Onsager's bound for Ba¹²⁺

In atomic units and in the continuum, 44 electrons around a fixed charge 56 have H = Σ (pᵢ²/2 − 56/rᵢ) + Σ 1/rᵢⱼ, with 946 pairs. Bound the lowest energy E.

Final and intermediate bounds are rounded outwards (lower ones down, upper ones up), with their coefficients rounded in the safe direction. Gaps and percentages come from the printed numbers.

1. Bare shells. The repulsion is positive and can be dropped. The levels −1568/n², with 2n² places each, fill as 2, 8, 18, 16, so E ≥ −1568·(2 + 8/4 + 18/9 + 16/16) = −10976.

2. Screened shells. Let v = δ/(e^(δr) − 1). Lowering the centrifugal 1/r² to v² + δv makes −56v solvable (Eckart), with levels −(56/n − nδ/2)²/2 for all ℓ < n. Once n²δ ≥ 112 a level counts as 0, which is higher. Their filled sum is at least
S = −(56 − δ/2)² − 4(28 − δ)² − 9(56/3 − 3δ/2)² − 8(14 − 2δ)² = −10976 + 1232δ − 113δ²/2.
A cloud with potential Q(1/r − v) turns p²/2 − 56/r into Q/56 of the screened operator plus 1 − Q/56 of the bare one, and each is filled separately.

3. One kernel for everything. The kernel w = 1/r − v has a positive Fourier transform (Mathieu's inequality), and w(0) = δ/2. So the w-energy of 44 unit charges and a central −Q, self-energies included, isn't negative: Σ 1/rᵢⱼ ≥ QΣ w(rᵢ) − (44 + Q²)δ/4. Here and below, the rows show the best Q from a scan of integers, and a few others.
Q = 22: E ≥ (11/28)S − (17/28)·10976 − (44/4 + 484/4)δ ≥ −10976 + 352δ − 22.20δ², at least −9581 for δ = 7.9.
Q = 30: E ≥ (15/28)S − (13/28)·10976 − (44/4 + 900/4)δ ≥ −10976 + 424δ − 30.27δ², at least −9492 for δ = 7.
Q = 44: E ≥ (11/14)S − (3/14)·10976 − (44/4 + 1936/4)δ ≥ −10976 + 473δ − 44.40δ², at least −9717 for δ = 5.3.

4. Onsager's inequality. The kernel (1 − e^(−μr))/r < 1/r is positive definite, and completing its square about a potential u(r)/r with u(0) = 0 gives Σ 1/rᵢⱼ ≥ Σ u(rᵢ)/rᵢ − ½∫(u′² + u″²/μ²)dr − 22μ. For u = Q(1 − rv) the integral term is Q²(δ + δ³/(5μ²))(15 − π²)/36, and (15 − π²)/36 < 1/7. The best μ/δ is near (Q²/385)^(1/3).
Q = 22, μ = 1.1δ: E ≥ (11/28)S − (17/28)·10976 − (484/7 + 484/(35·1.1²) + 44·1.1/2)δ ≥ −10976 + 379.2δ − 22.20δ², at least −9357 for δ = 8.5.
Q = 33, μ = 1.4δ: E ≥ (33/56)S − (23/56)·10976 − (1089/7 + 1089/(35·1.4²) + 44·1.4/2)δ ≥ −10976 + 523.7δ − 33.30δ², at least −8918 for δ = 7.9.
Q = 44, μ = 1.7δ: E ≥ (11/14)S − (3/14)·10976 − (1936/7 + 1936/(35·1.7²) + 44·1.7/2)δ ≥ −10976 + 634.8δ − 44.40δ², at least −8708 for δ = 7.1.
Q = 51, μ = 1.9δ: E ≥ (51/56)S − (5/56)·10976 − (2601/7 + 2601/(35·1.9²) + 44·1.9/2)δ ≥ −10976 + 688.0δ − 51.46δ², at least −8677 for δ = 6.7.

5. A trial state. For this bound, take the filling 1s² 2p⁶ 2s² 3d¹⁰ 3s² 3p⁶ 4f¹⁴ 4s², which needn't be the atom's own. Average over determinants and drop exchange. By Newton's theorem each pair repels by at most ⟨1/r⟩ of its later member, so each subshell sees a point charge Z* and can be hydrogenic. Within a nodeless one there is a further factor 1 − C(4n, 2n)/16ⁿ, at most 5/8 for 1s, 0.73 for 2p, 0.78 for 3d and 0.81 for 4f. Some combination of hydrogenic 1s, 2s, 3s and 4s is orthogonal to the 1s, 2s and 3s already chosen, and serves as 4s with energy at most −Z*²/32; likewise for 2s, 3s and 3p.
1s²: Z* = 56 − 5/16 = 55.6875, energy −2·55.6875²/2 ≤ −3101
2p⁶: Z* = 56 − 2 − 2.5·0.73 = 52.175, energy −6·52.175²/8 ≤ −2041
2s²: Z* = 56 − 8 − 0.5 = 47.5, energy −2·47.5²/8 ≤ −564
3d¹⁰: Z* = 56 − 10 − 4.5·0.78 = 42.49, energy −10·42.49²/18 ≤ −1003
3s²: Z* = 56 − 20 − 0.5 = 35.5, energy −2·35.5²/18 ≤ −140
3p⁶: Z* = 56 − 22 − 2.5 = 31.5, energy −6·31.5²/18 ≤ −330
4f¹⁴: Z* = 56 − 28 − 6.5·0.81 = 22.735, energy −14·22.735²/32 ≤ −226
4s²: Z* = 56 − 42 − 0.5 = 13.5, energy −2·13.5²/32 ≤ −11
The sum gives E ≤ −7416.

Result: −8677 ≤ E ≤ −7416. Relative to the trial state's total binding, 7416, the gaps are 48.0% (no repulsion), 28.0% (Onsager, one kernel) and 17.0% (Onsager). Screening with Q = 51 closes 64.6% of the first gap.

Uncertified slack: at Q = 51 and δ = 6.7 the true one-particle levels are 1s² −1402.3, 2s² −241.6, 2p⁶ −238.2, 3s² −49.1, 3p⁶ −46.2, 3d¹⁰ −40.0, 4s² −6.6, 4p⁶ −5.0, 4d⁸ −2.2. They sum to about −5553, against (51/56)S − (5/56)·10976 ≈ −5768, so step 2 loses 215. A numerical mean field with exchange gives −7840, which is 424 below the trial bound. That leaves 622 of the gap 1261 to Onsager's step and that estimate's own error.

Second case. Onsager's bound for Ho²³⁺. 44 electrons around a fixed charge 67 have H = Σ (pᵢ²/2 − 67/rᵢ) + Σ 1/rᵢⱼ, with 946 pairs.

1. Bare shells. The levels −4489/(2n²), with 2n² places each, fill as 2, 8, 18, 16, so E ≥ −(4489/2)·(2 + 8/4 + 18/9 + 16/16) = −31423/2 ≥ −15712.

2. Screened shells. Their filled sum is at least
S = −(67 − δ/2)² − 4(67/2 − δ)² − 9(67/3 − 3δ/2)² − 8(67/4 − 2δ)² = −31423/2 + 1474δ − 113δ²/2.

3. Onsager's inequality. The kernel (1 − e^(−μr))/r < 1/r is positive definite, and completing its square about a potential u(r)/r with u(0) = 0 gives Σ 1/rᵢⱼ ≥ Σ u(rᵢ)/rᵢ − ½∫(u′² + u″²/μ²)dr − 22μ. The best μ/δ is near (Q²/385)^(1/3).
Q = 22, μ = 1.1δ: E ≥ (22/67)S − (45/67)·15712 − (484/7 + 484/(35·1.1²) + 44·1.1/2)δ ≥ −15712 + 379.2δ − 18.56δ², at least −13776 for δ = 10.
Q = 33, μ = 1.4δ: E ≥ (33/67)S − (34/67)·15712 − (1089/7 + 1089/(35·1.4²) + 44·1.4/2)δ ≥ −15712 + 523.7δ − 27.83δ², at least −13249 for δ = 9.4.
Q = 44, μ = 1.7δ: E ≥ (44/67)S − (23/67)·15712 − (1936/7 + 1936/(35·1.7²) + 44·1.7/2)δ ≥ −15712 + 634.8δ − 37.11δ², at least −12998 for δ = 8.6.
Q = 51, μ = 1.9δ: E ≥ (51/67)S − (16/67)·15712 − (2601/7 + 2601/(35·1.9²) + 44·1.9/2)δ ≥ −15712 + 688.0δ − 43.01δ², at least −12961 for δ = 8.

4. A trial state.
1s²: Z* = 67 − 5/16 = 66.6875, energy −2·66.6875²/2 ≤ −4447
2p⁶: Z* = 67 − 2 − 2.5·0.73 = 63.175, energy −6·63.175²/8 ≤ −2993
2s²: Z* = 67 − 8 − 0.5 = 58.5, energy −2·58.5²/8 ≤ −855
3d¹⁰: Z* = 67 − 10 − 4.5·0.78 = 53.49, energy −10·53.49²/18 ≤ −1589
3s²: Z* = 67 − 20 − 0.5 = 46.5, energy −2·46.5²/18 ≤ −240
3p⁶: Z* = 67 − 22 − 2.5 = 42.5, energy −6·42.5²/18 ≤ −602
4f¹⁴: Z* = 67 − 28 − 6.5·0.81 = 33.735, energy −14·33.735²/32 ≤ −497
4s²: Z* = 67 − 42 − 0.5 = 24.5, energy −2·24.5²/32 ≤ −37
The sum gives E ≤ −11260.

Result: −12961 ≤ E ≤ −11260. Relative to the trial state's total binding, 11260, the gaps are 39.5% (no repulsion) and 15.1% (Onsager). Screening with Q = 51 closes 61.8% of the first gap.

Uncertified slack: at Q = 51 and δ = 8 the true one-particle levels are 1s² −2046.6, 2s² −381.4, 2p⁶ −377.4, 3s² −99.3, 3p⁶ −95.8, 3d¹⁰ −88.5, 4s² −28.0, 4p⁶ −25.8, 4d⁸ −21.1. They sum to about −9158, against (51/67)S − (16/67)·15712 ≈ −9488, so step 2 loses 330. A numerical mean field with exchange gives −11846, which is 586 below the trial bound. That leaves 785 of the gap 1701 to Onsager's step and that estimate's own error.